Interstitial ordering on the triangular lattice, with V₁, V₃, V₄ and V₅

The infinite triangular lattice consists of the integer points (x, y), with metric R² = x² + xy + y². Each site has an occupation n = 0 or 1, and H = Σ V nᵢnⱼ, counting each pair once, with couplings labelled by symmetry class. The particles model guest atoms in one gallery of a layered host, ignoring any lower symmetry of the host.

class | R² | example | pairs per site
1 | 1 | (0,0) to (1,0) | 3
3 | 4 | (0,0) to (2,0) | 3
4 | 7 | (0,0) to (2,1) | 6
5 | 9 | (0,0) to (3,0) | 3

Bound the least energy per site E₀ at each filling θ from 0 to 1/4, for (V₁, V₃, V₄, V₅) = (8, 1, −1, 1) and (5, 3, −1, 1).

With spatial averages θ = ⟨n⟩ and P = ⟨nᵢnⱼ⟩, the energy per site is E = 3V₁P₁ + 3V₃P₃ + 6V₄P₄ + 3V₅P₅. An inequality that holds in every state of a small cluster can be averaged over all the cluster's symmetry images. That makes it a linear constraint on these moments in any configuration, periodic or not. Below, a, b, c, … are the values on a cluster's sites, in order, and brackets give the classes of their pairs. Coexisting domains of two structures attain the chord between their points (θ, E). Kanamori's method proves a chord to be E₀ by writing E minus the chord as a sum of nonnegative terms.

For (8, 1, −1, 1), E = 24P₁ + 3P₃ − 6P₄ + 3P₅. A search of periodic cells suggests these structures, with moments (θ, P₁, P₃, P₄, P₅):
I: the empty lattice; (0, 0, 0, 0, 0); E = 0
II: particles only where 2x − y ≡ 0 mod 7 (7-site √7×√7 cell); (1/7, 0, 0, 1/14, 0); E = −3/7
III: particles only where x − y ≡ 0 mod 5 (5-site cell); (1/5, 0, 0, 1/15, 0); E = −2/5
IV: particles only where x − y ≡ 0 mod 4 (4-site cell); (1/4, 0, 1/12, 1/12, 0); E = −1/4

On the triangle a (0,0), b (2,1), c (1,2) [bc in class 1; ab, ac in 4], the integer N = b+c−a has ⟨N⟩ = θ and ⟨N²⟩ = 3θ + 2P₁ − 4P₄, so N(N−1) ≥ 0 gives L₁ = θ + P₁ − 2P₄ ≥ 0.
Chord I–II is exact, as E + 3θ = 3L₁ + 21P₁ + 3P₃ + 3P₅ ≥ 0.
On the 9-site cluster a (0,0), b (1,0), c (2,0), d (0,1), e (1,1), f (2,1), g (0,2), k (1,2), l (2,2), add these lines, whose means follow the arrows:
  3(a + l) − (b + c + d + e + f + g + k) → −θ
  4(bd + be + de + ef + ek + fk) + bc + ce + cf + dg + eg + gk → 30P₁
  bk + cg + df → 3P₃
  −3(af + ak + bl + dl) → −12P₄
  bf + bg + cd + ck + dk + fg − 3(ae + el) → 0, in a further class 2, with R² = 3
Over 2⁹ states the least sum is −1, so L₂ = 1 − θ + 30P₁ + 3P₃ − 12P₄ ≥ 0.
Chord II–III is exact, as E − ((1/2)θ − 1/2) = (1/2)L₂ + 9P₁ + (3/2)P₃ + 3P₅ ≥ 0.
On a (0,0), b (1,0), c (2,0), d (−1,1), e (0,1), f (1,1), g (2,1), k (0,3), add:
  4k − (a + b + c + d + e + f + g) → −3θ
  5(bc + bf + cf) + ab + ad + ae + be + cg + de + ef + fg → 23P₁
  ac + df + eg → 3P₃
  ag + cd − 4(bk + ck) → −6P₄
  dg → P₅
  af + bd + bg + ce − 4fk → 0, in class 2
Over 2⁸ states the least sum is −1, so L₃ = 1 − 3θ + 23P₁ + 3P₃ − 6P₄ + P₅ ≥ 0.
Chord III–IV is exact, as E − (3θ − 1) = L₃ + P₁ + 2P₅ ≥ 0.

So at chemical potential μ the ground state has θ = 1/7 for −3 < μ < 1/2 and θ = 1/5 for 1/2 < μ < 3. A linear program at fixed θ also bounds E₀, starting from the range that the one-site moment leaves each term alone (Fréchet's inequalities). The table gives its bound at the θ of II, III and IV as larger clusters are admitted, and the worst gap there, relative to the 7/4 by which IV beats a random arrangement with the same θ, which has E = 3/2.

θ | 1/7 | 1/5 | 1/4 | gap
each term alone (Fréchet) | −6/7 | −6/5 | −3/2 | 71%
plus L on ≤ 3 sites | −3/7 | −3/5 | −3/4 | 29%
plus L on ≤ 8 sites | −3/7 | −2/5 | −1/4 | 0
plus L on ≤ 9 sites | −3/7 | −2/5 | −1/4 | 0

For (5, 3, −1, 1), E = 15P₁ + 9P₃ − 6P₄ + 3P₅. The candidates are:
I: θ = 0, E = 0
II: θ = 1/7, E = −3/7
III: θ = 1/5, E = −2/5
V: particles only at (2,−1), (−1,0), (0,0), (4,0), (1,1), (1,2), (0,4), with periods (3,3), (−3,6) (27-site 3√3×3√3 cell); (7/27, 1/27, 0, 4/27, 0); E = −1/3

Chord I–II is exact, as E + 3θ = 3L₁ + 12P₁ + 9P₃ + 3P₅ ≥ 0.
Chord II–III is exact, as E − ((1/2)θ − 1/2) = (1/2)L₂ + (15/2)P₃ + 3P₅ ≥ 0.
On a (2,−2), b (0,0), c (1,0), d (2,0), e (0,1), f (1,1), g (−2,2), k (0,2), l (2,2), add:
  a + g + l − (b + c + d + e + f + k) → −3θ
  4(ce + cf + ef) + bc + be + cd + df + ek + fk → 18P₁
  bd + bk + dk → 3P₃
  −(ae + af + cg + cl + el + fg) → −6P₄
  bf + ck + de − (ac + eg + fl) → 0, in class 2
Over 2⁹ states the least sum is −1, so L₄ = 1 − 3θ + 18P₁ + 3P₃ − 6P₄ ≥ 0.
On a (1,−1), b (2,−1), c (0,0), d (1,0), e (2,0), f (0,1), g (1,1), k (2,1), l (0,2), m (1,2), add:
  3(b + c + k + l) − 4(d + e + f + g) → −4θ
  10(ad + gm) + 7(ab + ac + bd + cd + gk + gl + km + lm) + 4(be + cf + de + df + dg + eg + ek + fg + fl) → 112P₁
  4(bf + ce + el + fk) → 16P₃
  −7(ak + al + bm + cm) − 10(bl + ck) → −48P₄
  4(bc + ef + kl) − 3(bg + cg + dk + dl) → 0, in class 2
Over 2¹⁰ states the least sum is −4, so L₅ = 1 − θ + 28P₁ + 4P₃ − 12P₄ ≥ 0.
Chord III–V is exact, as E − ((9/8)θ − 5/8) = (1/4)L₄ + (3/8)L₅ + (27/4)P₃ + 3P₅ ≥ 0.
So θ = 1/7 for −3 < μ < 1/2 and θ = 1/5 for 1/2 < μ < 9/8.

The searches whose results were kept took 0.7 s.